A Landau-level droplet of nine bosons at L = 11 with Gaussian repulsion: bounds from smaller clusters

Nine bosons in the plane are restricted to one Landau level, with orbitals of angular momentum 0, 1, 2, … and total angular momentum L = 11, which leaves 54 states. A pair of relative angular momentum m (even) has the energy V_m = (3/4)^m, as for a Gaussian potential in the lowest level. Bound the least interaction energy E.

Bounds are rounded outwards (lower ones down, upper ones up), the certificate's constant down, and the first term of each S(x) up. Gaps come from the printed numbers.

The energy is Σ V_m n_m, where n_m ≥ 0 is the mean number of pairs with that m, so conditions on the n_m bound it from below. The m of the 36 pairs sum to 9/2 times the part of L that isn't in the centre of mass, so Σ m n_m ≤ 9·11/2 = 49.5, a mean m ≤ 11/8. The optimum, on the convex hull of V_m, is n₀ = 11.25 and n₂ = 24.75, with V₀ = 1 and V₂ = 9/16, so E ≥ 11.25·1 + 24.75·(9/16) → 25.17.

The guiding-centre structure factor at wave number √x is a mean square. Averaged over directions, that says S(x) = 4.5 exp(x/2) + Σ n_m L_m(x) ≥ 0, with Laguerre's L_m. With the first term rounded up, that optimum has S(2) ≈ 12.24 + 11.25·1.000 + 24.75·(−1.000) ≈ −1.3. Imposing it at 19 points up to x = 5 gives 25.24, at n₀ ≈ 11.63, n₂ ≈ 23.99 and n₄ = 0.378 (rounded afterwards). The rounded certificate is V_m ≥ 0.9424 − 0.1613 m + 0.05742 L_m(2) for m = 0, 2, …, 10, so E ≥ 36·0.9424 − 0.1613·49.5 − 0.05742·12.24 ≥ 25.23. The unrounded certificate, which isn't printed, proves the stronger 25.24.

Clusters give another bound. Let e_k(M) be the least energy of k particles with angular momentum M. Any k of the nine have the same energy per pair as the whole, and a mean internal M ≤ 11(k − 1)/8, so the lower convex hull of e_k over all M ≤ 11 bounds that energy. Only M near the mean are listed, but the hull also takes in the others, bounded by diagonalization or by the hull for k − 1.
k = 3, mean M ≤ 11/4: for M = 0 to 7, e₃ ≥ 3, 3, 2.3437, 2.0156, 1.9028, 1.6823, 1.3439, 1.3439. The one internal state at M = 2 has (3 V₀ + 3 V₂)/2. The one internal state at M = 3 has (3 V₀ + 9 V₂)/4. The hull rests on M = 2 and 3, so E ≥ (36/3)·[(1/4)·2.3437 + (3/4)·2.0156] ≥ 25.17.
k = 4, mean M ≤ 33/8: for M = 0 to 9, e₄ ≥ 6, 5.9999, 5.1249, 4.6874, 4.2499, 4.1953, 3.6659, 3.4028, 3.0797, 2.9514. The hull rests on M = 4 and 8, so E ≥ (36/6)·[(31/32)·4.2499 + (1/32)·3.0797] ≥ 25.27.
k = 5, mean M ≤ 11/2: for M = 1 to 10, e₅ ≥ 9.9999, 8.9062, 8.3593, 7.8124, 7.2656, 6.9985, 6.6182, 6.1297, 5.844, 5.4382. The hull rests on M = 5 and 8, so E ≥ (36/10)·[(5/6)·7.2656 + (1/6)·6.1297] ≥ 25.47.
k = 6, mean M ≤ 55/8: for M = 2 to 11, e₆ ≥ 13.6874, 13.0312, 12.3749, 11.7187, 11.0624, 10.8675, 10.2195, 9.7292, 9.275, 8.9368. The hull rests on M = 6 and 10, so E ≥ (36/15)·[(25/32)·11.0624 + (7/32)·9.275] ≥ 25.61.
k = 7, mean M ≤ 33/4: for M = 4 to 11, e₇ ≥ 17.9374, 17.1718, 16.4062, 15.6406, 15.3252, 14.7031, 14.0692, 13.6018. The hull rests on M = 7 and 10, so E ≥ (36/21)·[(7/12)·15.6406 + (5/12)·14.0692] ≥ 25.69.
k = 8, mean M ≤ 77/8: for M = 5 to 11, e₈ ≥ 23.6249, 22.7499, 21.8749, 20.9999, 20.7083, 19.9231, 19.2163. The hull rests on M = 8 and 11, so E ≥ (36/28)·[(11/24)·20.9999 + (13/24)·19.2163] ≥ 25.75.

From above, the best single configuration, in the orbitals 1⁸ 3¹ (exponents are occupations), has n₀, n₂, …, n₁₀ ≈ 18.00, 14.00, 4.00, 0, 0, 0 and, from all its unrounded n_m, E ≤ 27.15. Diagonalization gives 15.19, 17.11, 3.48, 0.22, 0.002, 8×10⁻⁷ and E ≤ 25.95.
bound | largest matrix | E ≥ | gap/25.95 | time
pairs | 1 | 25.17 | 3.0% | –
pairs and S(x) | 1 | 25.24 | 2.7% | 2 ms
k = 3 | 8 | 25.17 | 3.0% | 9 ms
k = 4 | 27 | 25.27 | 2.6% | 10 ms
k = 5 | 30 | 25.47 | 1.8% | 10 ms
k = 6 | 44 | 25.61 | 1.3% | 10 ms
k = 7 | 49 | 25.69 | 1.0% | 10 ms
k = 8 | 52 | 25.75 | 0.77% | 10 ms

For L = 8 to 13, the best of these methods, rerun at each L, put E in [28.12, 28.13], [27.14, 27.15], [26.48, 26.81], [25.75, 25.95], [25.08, 25.14], [24.42, 24.52]. So it falls strictly on reaching L = 9, 10, 11, 12 and 13, where the lowest state can't be a centre-of-mass excitation.